Frustrating spins 1/2 and 5/2 on a three-bladed propeller of triangles

Sites 1, 7 have spin s = 5/2; sites 2…6 have spin s = 1/2. H = Σ J Sᵢ·Sⱼ over 9 bonds:
J = 1 on 1–2, 1–3, 1–4, 1–5, 1–7, 6–7
J = x on 1–6, 2–3, 4–5
As x rises from 0, bound the first point x* at which the ground state's total spin changes.

Bounds are rounded outwards (lower ones down, upper ones up), and the intercepts and slopes of the states' lines are rounded up. Percentages come from the printed bounds.

Write H = A + xB. For x ≤ 0, Lieb–Mattis applies to the sublattices {1,6} and {2,3,4,5,7}, of spins 5/2 + 1/2 = 3 and 4×1/2 + 5/2 = 9/2, so S = 3/2. Let E be the lowest energy with S = 3/2, and F that of the other 7 sectors. Certified diagonalization (<0.1 s) gives, at x = 0:
S | multiplets | energy ≥ | slope ⟨B⟩ ≤
1/2 | 20 | −12.930 | 0.715
3/2 | 30 | −15.393 | 1.696
5/2 | 32 | −13.299 | 1.325
7/2 | 31 | −10.159 | 1.318
9/2 | 26 | −6.003 | 1.393
The 3 sectors left out have energy ≥ −0.840.

Split B into solvable pieces:
  S₁·S₆ ≥ −(1/2)×(5/2 + 1) = −1.75
  S₂·S₃ ≥ −(1/2)×(1/2 + 1) = −0.75; likewise S₄·S₅
So B ≥ −1.75 − 2×0.75 = −3.25. By Weyl, F ≥ −13.299 − 3.25x while E's state at x = 0 gives E ≤ −15.392 + 1.696x, so x* ≥ 2.093/4.946 ≥ 0.423.

E and F are concave, so they lie above their chords and below their states' lines ⟨A⟩ + x⟨B⟩. The spin holds while one of E's lines is under F's chords, and has changed once one of F's lines is under E's chords. A coarse scan first finds the spin changed at x = 1.5, so start there.
x = 1.5: E ≥ −13.058 with line −14.759 + 1.135x, and F ≥ −13.801 (S = 5/2) with line −12.056 − 1.162x.
  −15.392 + 1.696x minus F's chord is −2.093 at 0 and 0.953 at 1.5, so x* ≥ 1.5×2.093/3.046 ≥ 1.03.
  −12.056 − 1.162x minus E's chord is 3.337 at 0 and −0.741 at 1.5, so x* ≤ 1.5×3.337/4.078 ≤ 1.23.
x = 1.1: E ≥ −13.598 with line −15.246 + 1.499x, and F ≥ −13.353 (S = 5/2) with line −12.191 − 1.055x.
  [0, 1.1] is safe: at worst, at 1.1, −13.597 < −13.353.
  −15.246 + 1.499x minus F's chord is −0.2441 at 1.1 and 0.8035 at 1.5, so x* ≥ 1.1 + 0.4×0.2441/1.0476 ≥ 1.1932.
  −12.191 − 1.055x minus E's chord is 0.2465 at 1.1 and −0.7155 at 1.5, so x* ≤ 1.1 + 0.4×0.2465/0.962 ≤ 1.2025.
x = 1.205: E ≥ −13.4436 with line −15.1768 + 1.4385x, and F ≥ −13.4661 (S = 5/2) with line −12.1445 − 1.0966x.
  −15.1768 + 1.4385x minus F's chord is −0.24145 at 1.1 and 0.0226925 at 1.205, so x* ≥ 1.1 + 0.105×0.24145/0.2641425 ≥ 1.1959.
  −12.1445 − 1.0966x minus E's chord is 0.24724 at 1.1 and −0.022303 at 1.205, so x* ≤ 1.1 + 0.105×0.24724/0.269543 ≤ 1.1964.

So 1.1959 ≤ x* ≤ 1.1964. The width is 0.042% of the lower end, and Weyl's bound reached 35% of that end. To first order in x, S = 1/2 would cross at (−12.93 + 15.393)/(1.696 − 0.715) ≈ 2.51. Classical spins start to cant near 0.833. Further diagonalization finds a ground state with S = 5/2 at x = 1.2, 1.5 and 2; S = 1/2 at x = 3, 5 and 10.